A particle in a polyomino of 22 squares

· · A B · · ·
· · C D E · ·
· · F G H I J
· K L M N O ·
P Q R S · T ·
· · · U · V ·

A to V are unit squares. Bound the lowest eigenvalue λ of the continuum −∇² in the lettered region, with ψ = 0 on its walls. Which shared edges matter most to the lower bound?

Bounds are rounded outwards (lower ones down, upper ones up). Gaps and losses come from the printed bounds.

Enlarging the region lowers λ, so the enclosing 7×6 box gives λ ≥ π²(1/49 + 1/36) ≥ 0.4755. Rounding it into a disc of the same area 22 also lowers it (Faber–Krahn), so λ ≥ 2.4048²π/22 ≥ 0.8258. Along a wall-to-wall chord of length ℓ, the kinetic energy is at least π²/ℓ² per unit probability. Summed over the axis-parallel chords through a point, 1/ℓ² is 1/36 + 1/25 = 61/900 in G and M; 1/25 + 1/25 = 2/25 in F and L; 1/36 + 1/16 = 13/144 in S; 1/25 + 1/16 = 41/400 in I, O and R; 1/36 + 1/9 = 5/36 in D; 1/25 + 1/9 = 34/225 in C, H and N; and no less in A, B, E, J, K, P, Q, T, U and V. So λ ≥ 61π²/900 ≥ 0.6689.

The inscribed 3×3 rectangle CDEFGHLMN gives λ ≤ 2π²/9 ≤ 2.194. A better trial state mixes the normalized ground states of four rectangles, each extended by zero: u₁ on CDEFGHLMN (3×3, level 2.194), u₂ on ABCDFGLMRS (2×5, level 2.863), u₃ on FGHILMNO (4×2, level 3.085) and u₄ on KLMQRS (3×2, level 3.565). Where they overlap, (∫uᵢuⱼ, ∫∇uᵢ·∇uⱼ) is (0.733, 1.10) for u₁u₂; (0.722, 1.24) for u₁u₃; (0.113, −0.384) for u₁u₄; (0.442, 0.448) for u₂u₃; (0.369, 0.551) for u₂u₄; (0.140, −0.385) for u₃u₄. These are rounded to the safe side, and ψ = 10u₁ + 4u₂ + 4u₃ + 5u₄ has ∫ψ² ≥ 319.204 and ∫|∇ψ|² ≤ 573.469, so λ ≤ 1.797.

Hersch's method gives each shared edge its own number p, and adds p∫ψ² over that edge to the energy on one side and −p∫ψ² on the other, which changes nothing in total. Each square then separates into intervals with these Robin coefficients at their ends (∞ at walls), and λ is at least the lowest square's level. The table gives each interval's two coefficients and its ground state, with rounded constants and coordinates measured within the square, and adds up the exact levels, each rounded down.

square | x ends: ground state | y ends: ground state | level ≥
A | (∞, −0.6): sin(1.05x) | (−0.9, ∞): sin(0.542(1−y)) | 1.108 + 0.294 = 1.402
B | (0.6, ∞): sin(1.88(1−x)) | (−1.6, ∞): sinh(1.43(1−y)) | 3.533 − 2.031 = 1.502
C | (∞, −0.6): sin(1.05x) | (−0.3, 0.9): sin(0.524(1−y) + 0.53) | 1.108 + 0.274 = 1.382
D | (0.6, 0.7): cos(1.08x − 0.51) | (−0.5, 1.6): sin(0.468(1−y) + 0.28) | 1.168 + 0.218 = 1.386
E | (−0.7, ∞): sin(0.921(1−x)) | (−0.8, ∞): sin(0.759(1−y)) | 0.847 + 0.576 = 1.423
F | (∞, −0.5): sin(1.17x) | (−0.2, 0.3): sin(0.197(1−y) + 0.58) | 1.358 + 0.038 = 1.396
G | (0.5, 0.3): cos(0.861x − 0.53) | (0.2, 0.5): cos(0.802y − 0.24) | 0.741 + 0.643 = 1.384
H | (−0.3, 1.5): sin(0.728(1−x) + 0.45) | (0.2, 0.8): cos(0.926y − 0.21) | 0.530 + 0.856 = 1.386
I | (−1.5, 2.9): sinh(1.45(1−x) + 0.55) | (0.6, ∞): sin(1.88(1−y)) | −2.089 + 3.533 = 1.444
J | (−2.9, ∞): sinh(2.88(1−x)) | (∞, ∞): sin(πy) | −8.306 + 9.869 = 1.563
K | (∞, −1.5): sinh(1.29x) | (0.4, ∞): sin(1.79(1−y)) | −1.659 + 3.206 = 1.547
L | (1.5, −0.2): sin(0.829x + 0.50) | (0.6, 0.2): cos(0.848y − 0.62) | 0.687 + 0.718 = 1.405
M | (0.2, 0.7): cos(0.889x − 0.22) | (1.3, −0.2): sin(0.780y + 0.54) | 0.789 + 0.607 = 1.396
N | (−0.7, 0.6): cosh(0.733(1−x) + 1.2) | (∞, −0.2): sin(1.43y) | −0.538 + 2.050 = 1.512
O | (−0.6, ∞): sin(1.05(1−x)) | (2.9, −0.6): sin(0.560y + 0.19) | 1.108 + 0.314 = 1.422
P | (∞, −2.9): sinh(2.88x) | (∞, ∞): sin(πy) | −8.306 + 9.869 = 1.563
Q | (2.9, −0.8): sinh(0.360x + 0.12) | (∞, −0.4): sin(1.26y) | −0.130 + 1.598 = 1.468
R | (0.8, −0.2): cos(0.604x − 0.92) | (∞, −0.6): sin(1.05y) | 0.365 + 1.108 = 1.473
S | (0.2, ∞): sin(1.69(1−x)) | (2.9, −1.3): sinh(1.21y + 0.44) | 2.851 − 1.459 = 1.392
T | (∞, ∞): sin(πx) | (2.9, −2.9): exp(2.9y) | 9.869 − 8.410 = 1.459
U | (∞, ∞): sin(πx) | (∞, −2.9): sinh(2.88y) | 9.869 − 8.306 = 1.563
V | (∞, ∞): sin(πx) | (∞, −2.9): sinh(2.88y) | 9.869 − 8.306 = 1.563

Hence λ ≥ 1.382, set by C. Subdividing tightens this. Each row below uses the optimal p on its grid for the lower bound, and Rayleigh–Ritz with piecewise biquadratic functions for the upper one. Graded parts grow as 1:3:5:… from both ends.

parts per side | numbers p | functions | lower | upper | gap/upper | time
1 | 29 | 59 | 1.407 | 1.557 | 9.6% | 8 ms
2 equal | 146 | 293 | 1.466 | 1.542 | 4.9% | 20 ms
4 equal | 644 | 1289 | 1.501 | 1.536 | 2.3% | 60 ms
8 equal | 2696 | 5393 | 1.518 | 1.534 | 1.0% | 0.2 s
8 graded | 2696 | 5393 | 1.5241 | 1.5323 | 0.54% | 0.2 s
16 graded | 11024 | 22049 | 1.5297 | 1.5321 | 0.16% | 1.3 s

The certificate's 1.382 closes 79% of the gap between Faber–Krahn's 0.8258 and the upper bound 1.5321.

The undivided squares give 1.407 with optimal p. Here one edge at a time is held at p = 0, a plain Neumann cut, and the others are re-optimized.

edge | size of its best p | λ ≥ | loss
M–S | 1.30 | 1.281 | 0.126
H–I | 1.48 | 1.288 | 0.119
K–L | 1.55 | 1.303 | 0.104
B–D | 1.60 | 1.309 | 0.098
E–H | 0.83 | 1.333 | 0.074
M–N | 0.67 | 1.340 | 0.067
F–G | 0.49 | 1.343 | 0.064
D–G | 0.46 | 1.349 | 0.058
D–E | 0.68 | 1.359 | 0.048
G–H | 0.35 | 1.368 | 0.039
L–R | 0.62 | 1.371 | 0.036
C–D | 0.56 | 1.371 | 0.036
G–M | 0.22 | 1.389 | 0.018
S–U | 2.93 | 1.390 | 0.017

No other edge costs more than the last row. The largest p, 2.93 at I–J (tied with three others), isn't the most needed: its two squares hold 1.1% of the best trial state, and those of M–S hold 17%.